Electrons at fillings 1/6, 3/10 and 3/7 of the lowest Landau level, between two metal gates

Spin-polarized electrons on the infinite plane are confined to the lowest Landau level, with ν particles per flux quantum. Lengths are in magnetic lengths ℓ, and energies in e²/ℓ. Metal planes lie at distance 0.6 on both sides. The pair potential is v(r) = Σⱼ (−1)ʲ/√(r² + 1.44j²), summed over all integers j, with transform v̂(k) = 2π tanh(0.6k)/k. We bound ε, the least interaction energy per particle less the uniform mean field, in this projected model.

Bounds are rounded outwards: lower ones and their terms down, and upper ones (the trial states' energies) up. Gaps and percentages come from the printed numbers.

The guiding centres Rⱼ have a structure factor s = ⟨|Σⱼ exp(ik·Rⱼ)|²⟩/N ≥ 0, averaged over angles and without the mean density's peak. Write x = k² and [f] = ∫s f exp(−x/2) dx. A particle has on average aₘ = 2ν − 2(−1)ᵐ + [Lₘ] ≥ 0 partners of relative angular momentum m, with Laguerre's Lₘ(x). The statistics make aₘ = 0 for even m. With U = v̂/(4π), ε = ε₀ + [U]/2, where ε₀ = −½∫U exp(−x/2) dx = −0.2515945, rounded down. Since s ≥ 0, any W ≤ U has [W] ≤ [U]. A certificate is a W whose moment the constraints bound from below. Interval arithmetic proves each inequality for all x > 0.

Those are the pair constraints. For three-fermion operators O, ⟨O†O + OO†⟩ ≥ 0 gives matrix conditions on the same unknowns. T2 is for a pair with odd m and a hole with angular momentum j about it, up to some m + j. Its diagonal is aₘ/4 + [ψ] ≥ 1, where ψ = 2(i!/(i + l)!) xˡ Lᵢ⁽ˡ⁾(x)² exp(−x/2), i = min(m, j) and l = |m − j|. T1 is for three particles, up to some total angular momentum, and starts with 3a₁ + a₃ ≥ 16 − 16/(3ν).

ν = 1/6. Use T2 for m = 3 and j = 5, with ψ = (1/10)x²(10 − 10x + (5/2)x² − (1/6)x³)² exp(−x/2).
W = 0.2704L₀ + 0.0228L₁ + 0.0036L₂ + 0.000625L₃ + 0.0001ψ = 0.297425 − 0.031875x + 0.005475x²/2 − 0.000625x³/6 + 0.0001ψ ≤ U

x | 0.5 | 1 | 1.6 | 4 | 7.3 | 10 | 13.8
U | 0.2832 | 0.2685 | 0.2532 | 0.2084 | 0.1711 | 0.1512 | 0.1315
W | 0.2822 | 0.2682 | 0.2530 | 0.2071 | 0.1705 | 0.1486 | 0.1206

So [W] = 0.50125 − 0.59485ν + 0.0228a₁ + 0.0006a₃ + 0.0001(a₃/4 + [ψ] − 1), and ε ≥ −0.2515945 + 0.2010541 = −0.0505404.

ν = 3/10. Use T2 for m = 1 and j = 2, with ψ = x(2 − x)² exp(−x/2). The optimum with pair constraints alone violates it, with a₁/4 + [ψ] = 0.909.
W = 0.2692L₀ + 0.02215L₁ + 0.003L₂ + 0.0004L₃ + 0.0006ψ = 0.29475 − 0.02935x + 0.0042x²/2 − 0.0004x³/6 + 0.0006ψ ≤ U

x | 0.5 | 1 | 2.1 | 4.9 | 7 | 10.4 | 15
U | 0.2832 | 0.2685 | 0.2419 | 0.1962 | 0.1738 | 0.1487 | 0.1266
W | 0.2811 | 0.2678 | 0.2418 | 0.1956 | 0.1725 | 0.1441 | 0.1028

So [W] = 0.4999 − 0.5895ν + 0.022a₁ + 0.0004a₃ + 0.0006(a₁/4 + [ψ] − 1), and ε ≥ −0.251595 + 0.161525 = −0.090070.

ν = 3/7.
W = 0.2692L₀ + 0.0219L₁ + 0.0033L₂ + 0.0006L₃ = 0.295 − 0.0303x + 0.0051x²/2 − 0.0006x³/6 ≤ U

x | 0.5 | 1 | 2 | 2.9 | 4 | 6.4 | 10 | 15
U | 0.2832 | 0.2685 | 0.2441 | 0.2263 | 0.2084 | 0.1795 | 0.1512 | 0.1266
W | 0.2805 | 0.2672 | 0.2438 | 0.2261 | 0.2082 | 0.1793 | 0.1470 | 0.0768

So [W] ≥ 0.24927 + 0.0201a₁ + 0.0006(3a₁ + a₃ − 32/9), and ε ≥ −0.25160 + 0.12463 = −0.12697.

Upper bounds come from Hartree–Fock states. Uniform occupation gives νε₀, and each density wave adds its direct energy less its exchange. Laughlin's 1/p state has aₘ = 0 for m < p, so its energy is at most the largest that the constraints then allow. Each crystal starts as named and is iterated towards self-consistency, which changes its pattern where marked. One crystal that converged poorly is left out.

State | ν = 1/6 | ν = 3/10 | ν = 3/7
uniform occupation | −0.041932 | −0.07547 | −0.1078
stripes | −0.048712 (period 4.1) | −0.08475 (period 3.8) | −0.1169 (period 3.7)
triangular Wigner crystal | −0.049933 | −0.08741 | −0.1188
Laughlin fluid | −0.049825 (1/5 with quasiholes) | −0.08836 (1/3 with quasiholes) | –
triangular crystal of 2-particle bubbles | – | −0.08528 (relaxed to a honeycomb) | −0.1139
domains of Laughlin's 1/3 and 2/3 | – | – | −0.1165

Optimized lower bounds follow, first from the pair constraints up to a given m, and last with one group of them left out.

Constraints | ν = 1/6 | ν = 3/10 | ν = 3/7 | Time
s ≥ 0 alone | −0.251595 | −0.25160 | −0.2516 | –
m ≤ 1 | −0.055157 | −0.09268 | −0.1282 | 0.03 s
m ≤ 3 | −0.050361 | −0.08991 | −0.1275 | 0.03 s
m ≤ 5 | −0.050032 | −0.08987 | −0.1272 | 0.04 s
m ≤ 7 | −0.050002 | −0.08984 | −0.1271 | 0.05 s
m ≤ 11 | −0.050000 | −0.08984 | −0.1271 | 0.1 s
m ≤ 15 | −0.050000 | −0.08983 | −0.1271 | 0.08 s
m ≤ 19 | −0.050000 | −0.08983 | −0.1271 | 0.08 s
pairs and T1 to 15 | −0.050000 | −0.08983 | −0.1269 | 0.1 s
pairs and T2 to 4 | −0.050000 | −0.08979 | −0.1271 | 0.1 s
pairs and T2 to 10 | −0.050000 | −0.08957 | −0.1245 | 0.3 s
pairs and T1 to 15 and T2 to 16 | −0.049999 | −0.08953 | −0.1243 | 0.7 s
m ≤ 19 without the statistics' zeros | −0.050000 | −0.08985 | −0.1273 | –
m ≤ 19 without aₘ ≥ 0 | −0.075284 | −0.10350 | −0.1307 | –

With gaps relative to the best trial state's gain over uniform occupation:
At ν = 1/6, −0.049999 ≤ ε ≤ −0.049933 (0.82%); T1 and T2 close 1.5% of the gap that pairs leave.
At ν = 3/10, −0.08953 ≤ ε ≤ −0.08836 (9.1%); T1 and T2 close 20% of the gap that pairs leave.
At ν = 3/7, −0.1243 ≤ ε ≤ −0.1188 (50%); T1 and T2 close 34% of the gap that pairs leave.

The first amplitudes at the relaxations' optima are uncertified, and 0 means under 0.0005.

m | 1 | 3 | 5 | 7
pseudopotential Vₘ | 0.0231 | 0.000958 | 0.0000852 | 0.0000111
ν = 1/6: aₘ with pair constraints | 0 | 0 | 0 | 0
with T1 and T2 | 0 | 0 | 0 | 0
in the best trial state | 0.002 | 0.05 | 0.29 | 0.81
ν = 3/10: aₘ with pair constraints | 0 | 0 | 3.73 | 2.56
with T1 and T2 | 0 | 0.73 | 2.90 | 1.51
ν = 3/7: aₘ with pair constraints | 0 | 2.89 | 3.65 | 0
with T1 and T2 | 0.24 | 3.09 | 1.77 | 0.80
in the best trial state | 0.74 | 2.22 | 2.07 | 1.27